Lower bounds from spin-reflection positivity for a ring of 15 sites in the attractive Hubbard model

The 15 sites have one orbital each, and the 15 bonds are 1–2–…–15 and 1–15. The Hamiltonian is H = −t Σ hᵢⱼ + U Σ nᵢ↑nᵢ↓, where hᵢⱼ = Σσ (c†ᵢσ cⱼσ + h.c.) hops along a bond. Here t = 1 and U = −6, so energies are in units of t.

E(N) is the lowest energy of this finite lattice model with N electrons. We certify E(6) and its even neighbours.

Bounds are rounded outwards (lower ones down, upper ones up), unless marked ≈. Differences and percentages come from the printed numbers, and errors marked < are rounded up.

Every multiplet of 6 electrons has a state with three of each spin. Its amplitudes form a 455×455 matrix W, indexed by the up and down occupations a and b. H acts as L(W) = TW + WT + D∘W, where T is the one-body operator for three spinless fermions, ∘ multiplies entries and D(a, b) = −6a·b. So D is minus a Gram matrix.

Replacing a Hermitian W by |W| can't raise that term and changes no other, so some lowest state has W₀ ⪰ 0 (Lieb). If W ≻ 0 and L(W) ⪰ eW, then E(6) tr(W₀W) = tr(W₀L(W)) ≥ e tr(W₀W). This matrix form of Barta's bound needs only 455×455 factorizations for 207,025 amplitudes. The one-electron levels are −2, −1.827 (twice), −1.338 (twice), −0.618 (twice), 0.209 (twice), 1 (twice), 1.618 (twice) and 1.956 (twice). W = 1 has L(W) = 2T − 18, so the lowest three give e ≈ 2×(−5.654) − 18 = −29.308. The best determinant found gives −20.02948 and a converged Lanczos vector −21.50973. Errors below are measured from the latter, as shares of the correlation energy between the two, 1.48025.

The matrix exp(−βT) is a number-projected BCS state, and multiplying its entries by exp(−gD), a Gutzwiller factor, keeps it positive. With tr W² = 1 and δ = 10⁻⁷ added to the diagonal, the largest e and the Rayleigh quotient bracket E(6) (a dash is below −100):

β | g = 0 | g = 0.05 | g = 0.1 | g = 0.2 | g = 0.3
0.15 | [−25.2, −20.3] | [−26.1, −19.8] | [−26.8, −19.4] | [−27.9, −18.8] | [−28.5, −18.4]
0.3 | [−23.2, −21.14] | [−23.7, −20.90] | [−24.8, −20.4] | [−26.5, −19.5] | [−27.7, −18.9]
0.4 | [−33, −21.09] | [−22.49, −21.19] | [−23.7, −20.89] | [−25.8, −19.9] | [−27.2, −19.1]
0.7 | [−92, −19.8] | [−35, −20.98] | [−22.44, −21.34] | [−23.9, −20.74] | [−25.9, −19.7]
1.5 | [–, −17.3] | [−56, −19.3] | [−32, −20.64] | [−24.6, −21.21] | [−24.5, −20.3]
3 | [–, −15.8] | [−67, −17.8] | [−40, −19.4] | [−29.0, −20.83] | [−27.1, −20.4]

The best lower bound here, at β = 0.7 and g = 0.1, errs by 63%, and the best upper bound, at the same point, by 11%. Lanczos vectors grown from W = 1 needn't be positive, so δ is tuned for their lower bounds.

steps | least eigenvalue of W | δ | E(6) ≥ | error | E(6) ≤ | error
4 | 3×10⁻⁴ | 0.03 | −23.17 | 112% | −21.217 | 20%
8 | −0.003 | 0.01 | −22.34 | 56% | −21.443 | 4.5%
12 | 7×10⁻⁵ | 0.01 | −23.36 | 125% | −21.488 | 1.5%
16 | 4×10⁻⁴ | 0.001 | −22.62 | 75% | −21.5041 | 0.38%
24 | 4×10⁻⁴ | 3×10⁻⁴ | −21.78 | 18% | −21.50968 | 0.0034%
32 | 2×10⁻⁴ | 10⁻⁵ | −21.5173 | 0.51% | −21.50973 | <0.0007%

After 59 Lanczos steps, W's eigenvalues begin 0.311, 0.247, 0.247, 0.185 and 0.185. With δ = 10⁻⁹ it proves −21.50974 ≤ E(6) ≤ −21.50973, in 1.4 s. Other sectors go the same way.

N | size of W | free electrons | E(N) ≥ | E(N) ≤ | E(N) − E(N − 2)
2 | 15 | −4.000 | −7.2112 | −7.2111 | –
4 | 105 | −7.654 | −14.3936 | −14.3935 | [−7.1825, −7.1823]
6 | 455 | −11.308 | −21.5098 | −21.5097 | [−7.1163, −7.1161]
8 | 1365 | −13.984 | −28.5127 | −28.5126 | [−7.0030, −7.0028]

So at N = 6 the next pair costs 0.1131 to 0.1135 more than the last, against 0.978 for free electrons.